Dicke model of 10 qubits with a diamagnetic term

N = 10 qubits with Pauli matrices X, Y, Z couple to an untruncated mode through q = a + a† and y = ΣXᵢ/√N. In units of a's quantum,
H = a†a + 0.5ΣZᵢ + 0.25q² + 0.2qy.
Enclose the ground energy E over all spin sectors, and ⟨q²⟩.

Bounds and percentage ranges are rounded outwards (lower ends down, upper ends up), and product states' energies are rounded up. Gaps and percentage errors come from the printed numbers.

With |A|² = A†A, a†a = |a − a†|²/4 + q²/4 − 1/2, so the commuting coordinates x = (q, y) have the potential xᵀKx/4, with K = [2, 0.4; 0.4, 0]. The qubits' splitting is Δ = 1. If their total spin were an oscillator (Holstein–Primakoff), the squared frequencies would be the eigenvalues of diag(1, 1)(K + diag(0, 1)), so z² − 3z + 1.84 = 0 and z ≈ 0.860, 2.14. The unrounded roots estimate E as (Σ√z − 2)/2 − 5 ≈ −4.804913. A product state with ⟨X⟩ = 0, and each mode in its best Gaussian state, gives E ≤ −4.792893. Ritz's method on 891 permutation-symmetric states about it gives E ≤ −4.804884, a gain of C ≈ 0.0120.

From below, subtract |A|²/4 for one operator A on each mode and each qubit, as if the ground state were a Gaussian in x.
For a: A = (a − a†) + 1.404q + 0.167y. Its commutator leaves (1.404 − 1)/2 = 0.202.
For a qubit: A = −icY + 1.002(X − y/√10) + (0.167q + 0.987y)/√10. Its own X has the weight 1.002 + (0.987 − 1.002)/10 = 1.0005, so c = 1/1.0005 ≈ 0.9995002 makes the commutator supply 0.5Z. In the sum over the group, Σ(X − y/√N)² = N − y² and its cross terms cancel, so the group costs 10(c² + 1.002²)/4 ≤ 5.007512.
Let W's rows be the linear forms in x that end each A. What is left of K is
K + diag(0, 1.002²) − WᵀW = [0.000895, 0.000703; 0.000703, 0.001946].
That is positive semidefinite, with the nonzero pivots 9.0e-4, 0.0014, so E ≥ 0.202 − 5.007512 = −4.805512.

With more digits, and with parts of W left out:
restriction | lower bound | gap/C | time
no x in the mode's A (adiabatic) | −5.501 | 58 | 10 ms
W diagonal | −4.975 | 14 | 10 ms
no q in the qubits' A | −4.8133 | 0.70 | 10 ms
no y in the mode's A | −4.822 | 1.4 | 10 ms
no restriction | −4.804891 | 5.8e-4 | 10 ms
The oscillator estimate is too low by 0.18% to 0.25% of C.

Re-optimized squares give H + 0.002q² ≥ −4.803439 and H − 0.002q² ≥ −4.806346. Subtracting E ≤ −4.804884 and dividing shows 0.7225 ≤ ⟨q²⟩ ≤ 0.731 in the ground state, where a's vacuum has 1.

With one thing changed, and C taken afresh in each row:
change | product state's energy (⟨X⟩ = 0) | oscillator estimate | E | gap/C
mode–qubit couplings × 0.25 | −4.7928932 | −4.7936266 | [−4.7936267, −4.7936264] | 4.1e-4
× 0.5 | −4.7928932 | −4.7958405 | [−4.7958394, −4.7958389] | 1.7e-4
× 0.75 | −4.7928932 | −4.7995777 | [−4.7995711, −4.7995692] | 2.8e-4
× 1.5 | −4.792893 | −4.820885 | [−4.820754, −4.820719] | 0.0013
× 2 | −4.79289 | −4.84540 | [−4.84489, −4.84474] | 0.0029
each N × 4 | −19.7928932 | −19.8049130 | [−19.8049079, −19.8049059] | 1.7e-4
each N × 20 | −99.7928932 | −99.8049130 | [−99.8049124, −99.8049115] | 7.5e-5